Ising model on the trellis lattice, with J₁, J₂, J₂′, J₃ and J₅

The infinite trellis lattice has sites (0,0), (0,1), repeated with periods (2,0) and (1,2), with metric R² = x² + 3y². Each site has a spin σ = ±1, and H = Σ J σᵢσⱼ, counting each pair once, with couplings labelled by symmetry class.

class | R² | example | pairs per site
1 | 3 | (0,0) to (0,1) | 1/2
2 | 4 | (1,−1) to (0,0) | 1
2′ | 4 | (0,0) to (2,0) | 1
3 | 7 | (0,0) to (2,1) | 1
5 | 13 | (0,0) to (1,2) | 2

Bound the ground-state energy per site, E₀, for (J₁, J₂, J₂′, J₃, J₅) = (3, 2, 1, 1, 1), (3, 1, 1, −1, −1), (−3, 1, 1, 1, −1), (3, 1, −1, −1, 1) and (3, 3, −2, 2, 2).

With spatial averages C = ⟨σᵢσⱼ⟩, the energy per site is E = (1/2)J₁C₁ + J₂C₂ + J₂′C₂′ + J₃C₃ + 2J₅C₅. An inequality that holds in every state of a small cluster can be averaged over all the cluster's symmetry images. That makes it a linear constraint on these moments in any configuration, periodic or not. Below, a, b, c, … are the values on a cluster's sites, in order, and brackets give the classes of their pairs. Each step adds a constraint that the last optimum violates, and minimizes E again. The steps were picked from a wider search, with the final certificate known.

For (3, 2, 1, 1, 1), E = (3/2)C₁ + 2C₂ + C₂′ + C₃ + 2C₅. Term by term, E ≥ −15/2 at the moments (C₁, C₂, C₂′, C₃, C₅) = (−1, −1, −1, −1, −1).
On the triangle a (0,0), b (0,1), c (1,2) [ab in class 1; bc in 2; ac in 5], ⟨(a+b+c)²⟩ = 3 + 2C₁ + 2C₂ + 2C₅ ≥ 1, as the sum is odd, so L₁ = 1 + C₁ + C₂ + C₅ ≥ 0. It was −2 at the last optimum; now linear programming gives E ≥ −9/2 at (1, −1, −1, −1, −1).
On the triangle a (0,0), b (2,1), c (1,2) [bc in 2; ab in 3; ac in 5], (a+b+c)² ≥ 1 gives L₂ = 1 + C₂ + C₃ + C₅ ≥ 0. It was −2; now E ≥ −7/2 at (−1, −1, −1, −1, 1).
On (0,0), (2,0), (0,1) [ac in 1; ab in 2′; bc in 3], (a+b+c)² ≥ 1 gives L₃ = 1 + C₁ + C₂′ + C₃ ≥ 0. It was −2; now E ≥ −3 at (0, −1, −1, 0, 0).
On (1,−1), (0,0), (2,0) [ab, ac in 2; bc in 2′], (a+b+c)² ≥ 1 gives L₄ = 1 + 2C₂ + C₂′ ≥ 0. It was −2, but (0, 0, −1, 0, −1) still reaches −3.
On (1,−2), (0,0), (2,0) [bc in 2′; ab, ac in 5], (a+b+c)² ≥ 1 gives L₅ = 1 + C₂′ + 2C₅ ≥ 0. It was −2; now E ≥ −5/2 at (−1/3, −1/3, −1/3, −1/3, −1/3).
On a (0,0), b (2,0), c (0,1), d (2,1), e (1,2) [ac, bd in 1; ce, de in 2; ab, cd in 2′; ad, bc in 3; ae, be in 5], ⟨(a+b+c+d+e)²⟩ = 5 + 4C₁ + 4C₂ + 4C₂′ + 4C₃ + 4C₅ ≥ 1, so L₆ = 1 + C₁ + C₂ + C₂′ + C₃ + C₅ ≥ 0. It was −2/3; now E ≥ −2 at (0, −1/2, 0, 0, −1/2).
The certificate is E + 2 = (3/4)L₁ + (1/4)L₂ + (1/8)L₄ + (1/8)L₅ + (3/4)L₆, in which no term is negative. From above, a search of periodic cells suggests σ = −1 only where 2x − 3y ≡ 0, 4, 9, 13 mod 16 (8-site cell). Per cell 2 of 4, 6 of 8, 4 of 8, 4 of 8 and 12 of 16 pairs are antiparallel, which matches the optimum, so E₀ = −2.
Relative to the ordering energy (a uniformly random configuration’s energy minus this one’s), 2, the gap went 275%, 125%, 75%, 50%, 50%, 25%, 0, and dropping one constraint reopens it to 75% (L₁), 25% (L₂), 8.3% (L₄), 8.3% (L₅) or 25% (L₆). For general couplings the multipliers are (J₁ + J₂ − 2J₂′ − 2J₃ + 2J₅)/4 on L₁, (J₂ + 2J₃ + 2J₅ − J₁ − 2J₂′)/4 on L₂, (3J₂ + 2J₂′ − J₁ − 2J₃ − 2J₅)/8 on L₄, (2J₂′ + 6J₅ − J₁ − J₂ − 2J₃)/8 on L₅ and (J₁ − J₂ + 2J₂′ + 2J₃ − 2J₅)/4 on L₆. Varying J₂ alone, the proof holds for 5/3 ≤ J₂ ≤ 3. Below 5/3 the structure is beaten by σ = −1 only where x + y ≡ 0 mod 2 (4-site cell), with moments (−1, 1, 1, −1, −1). Above 3 it is beaten by σ = −1 only where y ≡ 0 mod 2 (2-site cell), with moments (−1, −1, 1, −1, 1).

For (3, 1, 1, −1, −1), E = (3/2)C₁ + C₂ + C₂′ − C₃ − 2C₅. With L₁ to L₆, E ≥ −11/2 at (−1, 0, −1, 1, 1).
On the sites of L₂, (b+c−a)² ≥ 1 gives L₇ = 1 + C₂ − C₃ − C₅ ≥ 0. It was −1; now E ≥ −9/2 at (−1, 1, −1, 1, 1).
On the sites of L₁, (a+b−c)² ≥ 1 gives L₈ = 1 + C₁ − C₂ − C₅ ≥ 0. It was −2; now E ≥ −7/2 at (−1, 0, −1, 1, 0).
The certificate is E + 7/2 = (1/2)L₃ + (3/2)L₇ + (1/2)L₈ + (1/2)(1 + C₁) + (1/2)(1 + C₂′). Take σ = −1 only where 2x − y ≡ 0, 3 mod 8 (4-site cell). Per cell 2 of 2, 2 of 4, 4 of 4, 0 of 4 and 4 of 8 pairs are antiparallel, which matches the optimum, so E₀ = −7/2.
Relative to the ordering energy, 7/2, the gap went 57%, 29%, 0, and dropping one constraint reopens it to 29% (L₇) or 29% (L₈). Dropping just L₃ costs nothing. The simpler choice of σ = −1 only where y ≡ 0 mod 2 (2-site cell) has moments (−1, −1, 1, −1, 1), so the certificate's nonzero term is 1 + C₂′ = 2, and it lies (1/2)·2 = 1 above the lower bound.

For (−3, 1, 1, 1, −1), E = −(3/2)C₁ + C₂ + C₂′ + C₃ − 2C₅. With L₁ to L₈, E ≥ −11/2 at (1, 0, −1, −1, 1).
On the sites of L₁, (b+c−a)² ≥ 1 gives L₉ = 1 − C₁ + C₂ − C₅ ≥ 0. It was −1; now E ≥ −9/2 at (1, 1, −1, −1, 1).
On the sites of L₂, (a+b−c)² ≥ 1 gives L₁₀ = 1 − C₂ + C₃ − C₅ ≥ 0. It was −2; now E ≥ −7/2 at (1, 0, −1, −1, 0).
The certificate is E + 7/2 = (3/2)L₉ + (1/2)L₁₀ + (1 + C₂′) + (1/2)(1 + C₃). Take σ = −1 only where 2x − y ≡ 0, 7 mod 8 (4-site cell). Per cell 0 of 2, 2 of 4, 4 of 4, 4 of 4 and 4 of 8 pairs are antiparallel, which matches the optimum, so E₀ = −7/2.
Relative to the ordering energy, 7/2, the gap went 57%, 29%, 0, and dropping one constraint reopens it to 29% (L₉) or 29% (L₁₀). For general couplings the multipliers are (J₂ − 2J₅)/2 on L₉, (−J₂ − 2J₅)/2 on L₁₀, (2J₅ − J₁ − J₂)/2 on (1 − C₁), J₂′ on (1 + C₂′) and (J₂ + 2J₃ + 2J₅)/2 on (1 + C₃). Varying J₂′ alone, the proof holds for J₂′ ≥ 0. Below 0 the structure is beaten by σ = −1 only where y ≡ 0 mod 2 (2-site cell), with moments (−1, −1, 1, −1, 1).

For (3, 1, −1, −1, 1), E = (3/2)C₁ + C₂ − C₂′ − C₃ + 2C₅. With L₁ to L₁₀, E ≥ −9/2 at (−1, 1, 1, 1, −1).
On the sites of L₂, (a−b+c)² ≥ 1 gives L₁₁ = 1 − C₂ − C₃ + C₅ ≥ 0. It was −2; now E ≥ −7/2 at (−1, 0, 1, 1, 0).
The certificate is E + 7/2 = (3/2)L₁ + (1/2)L₁₁ + (1 − C₂′) + (1/2)(1 − C₃). Take σ = −1 only where x ≡ 0 mod 2 (4-site cell). Per cell 0 of 2, 4 of 4, 0 of 4, 0 of 4 and 8 of 8 pairs are antiparallel, and the moments are (1, −1, 1, 1, −1), so E₀ = −7/2.
Relative to the ordering energy, 7/2, the gap went 29%, 0, and dropping one constraint reopens it to 86% (L₁) or 29% (L₁₁). The simpler choice of σ = −1 only where y ≡ 0 mod 2 (2-site cell) has moments (−1, −1, 1, −1, 1), so the certificate's nonzero terms are L₁₁ = 4 and 1 − C₃ = 2, and it lies (1/2)·4 + (1/2)·2 = 3 above the lower bound.

For (3, 3, −2, 2, 2), E = (3/2)C₁ + 3C₂ − 2C₂′ + 2C₃ + 4C₅. With L₁ to L₁₁, E ≥ −13/2 at (−1, 1, 1, −1, −1).
The certificate is E + 13/2 = (3/2)L₁ + (3/2)L₂ + 2(1 − C₂′) + (1/2)(1 + C₃) + (1 + C₅). Take σ = −1 only where x + y ≡ 0 mod 2 (4-site cell). Per cell 2 of 2, 0 of 4, 0 of 4, 4 of 4 and 8 of 8 pairs are antiparallel, which matches the optimum, so E₀ = −13/2.
Relative to the ordering energy, 13/2, dropping one constraint reopens the gap to 31% (L₁) or 46% (L₂). As C₁ = −1 + L₁ − L₂ + (1 + C₃), and C₁ ≥ −1 always, any configuration within ε of E₀ has −1 ≤ C₁ ≤ −1 + 2ε.

The searches whose results were kept took 0.4 s.